When does the finite-range well 1 − r⁶ first bind in the s wave? Pointwise and averaged bounds

Take H = −∇² − g v(r) (ħ = 1, mass ½) in the continuum in three dimensions, with v(r) = 1 − r⁶ for r < 1 and v = 0 beyond. Bound states with ℓ = 0 appear at g = g₁, g₂, …. Write the radial function at zero energy as f, and bound g₁ by iterating from f₀ = 1 − r/2. Compare the start 1 − r²/3, and the case of ℓ = 1.

Bounds are rounded outwards (lower ones down, upper ones up), and Temple's parameter ρ is rounded down. Errors and gaps come from the printed numbers.

Let h = Gf be the bounded solution of −h″ − 2h′/r = v f on r ≤ 1 with h′(1) = −h(1), which joins on to the radial function 1/r outside. G has a positive kernel and eigenvalues 1/gⱼ, so g₁ lies between the extremes of f/Gf for any positive f (Collatz–Wielandt). Put fₙ₊₁ = Gfₙ.

v f₀ = 1 − r/2 − r⁶ + r⁷/2
f₁ = 19/72 − r²/6 + r³/24 + r⁸/72 − r⁹/180
f₀/f₁ has an interior minimum just above 3.285 at r ≈ 0.60, and has its maximum 1/(19/72) = 72/19 ≈ 3.7895 at r = 0.
v f₁ = 19/72 − r²/6 + r³/24 − 19r⁶/72 + 13r⁸/72 − 17r⁹/360 − r¹⁴/72 + r¹⁵/180
f₂ = 28309/359040 − 19r²/432 + r⁴/120 − r⁵/720 + 19r⁸/5184 − 13r¹⁰/7920 + 17r¹¹/47520 + r¹⁶/19584 − r¹⁷/55080
f₁/f₂ has an interior minimum just above 3.327 at r ≈ 0.64, and has its maximum (19/72)/(28309/359040) = 284240/84927 ≈ 3.3469 at r = 0.

G is symmetric, so aᵢ₊ⱼ = ∫₀¹ r² v fᵢ fⱼ dr depends only on i + j, and each aₖ/aₖ₊₁ is a Rayleigh quotient above g₁.
a₀ = 1/3 − 1/4 + 1/20 − 1/9 + 1/10 − 1/44 = 197/1980 ≈ 0.09949495
a₁ ≈ 0.029877418, a₀/a₁ ≈ 3.330105
a₂ ≈ 0.0089741182, a₁/a₂ ≈ 3.329287
a₃ ≈ 0.0026955433, a₂/a₃ ≈ 3.329243
a₄ ≈ 0.00080965732, a₃/a₄ ≈ 3.329240

Temple's inequality needs a number ρ ≤ g₂. Here Tr G = ∫₀¹ r v dr = 3/8 = 0.375, so g₁ ≤ a₁/a₂ ≤ 3.33 gives g₂ ≥ 1/(3/8 − 1/3.33) ≥ 13.3. With ρ = 13.3, g₁ ≥ (ρaₖ₊₁ − aₖ)/(ρaₖ₊₂ − aₖ₊₁) if the numerator is positive, and k = 0 gives about 0.297875/0.0894784. The row for fₙ gives the extremes of fₙ₋₁/fₙ, and then Temple's lower and Rayleigh's upper bound from the unrounded moments up to a₂ₙ, each pair with its relative gap.

iterate | least ratio | greatest | gap/g₁ | Temple | Rayleigh | gap/g₁
f₁ | 3.285 | 3.79 | 15% | 3.32901 | 3.329288 | 0.0084%
f₂ | 3.3270 | 3.347 | 0.60% | 3.32923865 | 3.32923971 | 0.000032%

A validated node count gives 3.329239390 < g₁ < 3.329239391, and g₂ ≈ 28.82. Measured from the middle of that interval, the last step divided the least ratio's error by 20 and Rayleigh's by 150. Knowing g₂ ≥ 28.8 would raise Temple's bound at f₂ to 3.329239291, and cut its error from 0.000022% to 3.0×10⁻⁶%.

Starting instead from f₀ = 1 − r²/3:
v f₀ = 1 − r²/3 − r⁶ + r⁸/3
f₁ = 13/40 − r²/6 + r⁴/60 + r⁸/72 − r¹⁰/330
f₀/f₁ has its minimum 1/(13/40) = 40/13 ≈ 3.0769 at r = 0, and has its maximum (2/3)/(92/495) = 165/46 ≈ 3.5870 at r = 1. Indeed f₀ − (40/13)f₁ = r²(231 − 66r² − 55r⁶ + 12r⁸)/1287 ≥ 0.
v f₁ = 13/40 − r²/6 + r⁴/60 − 13r⁶/40 + 13r⁸/72 − 13r¹⁰/660 − r¹⁴/72 + r¹⁶/330
f₂ = 18761/190080 − 13r²/240 + r⁴/120 − r⁶/2520 + 13r⁸/2880 − 13r¹⁰/7920 + r¹²/7920 + r¹⁶/19584 − r¹⁸/112860
f₁/f₂ has its minimum (13/40)/(18761/190080) = 61776/18761 ≈ 3.2928 at r = 0, and has its maximum (92/495)/(5648/101745) = 52003/15532 ≈ 3.3481 at r = 1. Indeed f₁ − (61776/18761)f₂ = r²(1964112612 − 1809663702r² + 219490128r⁴ − 163676051r⁶ + 398867532r⁸ − 69837768r¹⁰ − 28243215r¹⁴ + 4900896r¹⁶)/167977739160 ≥ 0.
a₀ = 1/3 − 2/15 + 1/63 − 1/9 + 2/33 − 1/117 = 7064/45045 ≈ 0.1568210
a₁ = 30752/654075 ≈ 0.04701601, a₀/a₁ = 12834405/3847844 ≈ 3.335480
a₂ ≈ 0.014119318, a₁/a₂ ≈ 3.329907
So a₁/a₂ gives g₁ ≤ 3.32991, an error of 0.020% instead of 0.0015%, and f₁/f₂ lies between 3.292 and 3.349, a gap of 1.7% instead of 0.60%.

For ℓ = 1, the radial function is r f, −h″ − 4h′/r = v f with h′(1) = −3h(1), and aᵢ₊ⱼ = ∫₀¹ r⁴ v fᵢ fⱼ dr. From f₀ = 1 − 3r/4:
v f₀ = 1 − 3r/4 − r⁶ + 3r⁷/4
f₁ = 5/72 − r²/10 + r³/24 + r⁸/88 − r⁹/144
f₀/f₁ has an interior minimum just above 12.4 at r ≈ 0.40, and has its maximum (1/4)/(41/2640) = 660/41 ≈ 16.098 at r = 1.
v f₁ = 5/72 − r²/10 + r³/24 − 5r⁶/72 + 49r⁸/440 − 7r⁹/144 − r¹⁴/88 + r¹⁵/144
f₂ = 859/163200 − r²/144 + r⁴/280 − r⁵/960 + 5r⁸/6336 − 49r¹⁰/57200 + r¹¹/3168 + r¹⁶/26752 − r¹⁷/48960
f₁/f₂ has an interior minimum just above 13.17 at r ≈ 0.18, and has its maximum (41/2640)/(10169/9129120) = 141778/10169 ≈ 13.942 at r = 1.
a₀ = 1/5 − 1/4 + 9/112 − 1/11 + 1/8 − 9/208 = 106/5005 ≈ 0.02117882
a₁ = 1324/855855 ≈ 0.001546991, a₀/a₁ = 9063/662 ≈ 13.69033
a₂ ≈ 0.0001135910, a₁/a₂ ≈ 13.61896
a₃ ≈ 8.349798×10⁻⁶, a₂/a₃ ≈ 13.60404
a₄ ≈ 6.139335×10⁻⁷, a₃/a₄ ≈ 13.60049
Tr G = 1/8 = 0.125 and g₁ ≤ a₁/a₂ ≤ 13.62 allow ρ = 19.3. Temple's quotient at f₂ is about 0.0000475601/(3.49912×10⁻⁶), so the moments give 13.5920 ≤ g₁ ≤ 13.6005, while f₁/f₂ lies between 13.17 and 13.95. These gaps are 0.063% and 5.7% of the node count's g₁ ≈ 13.60.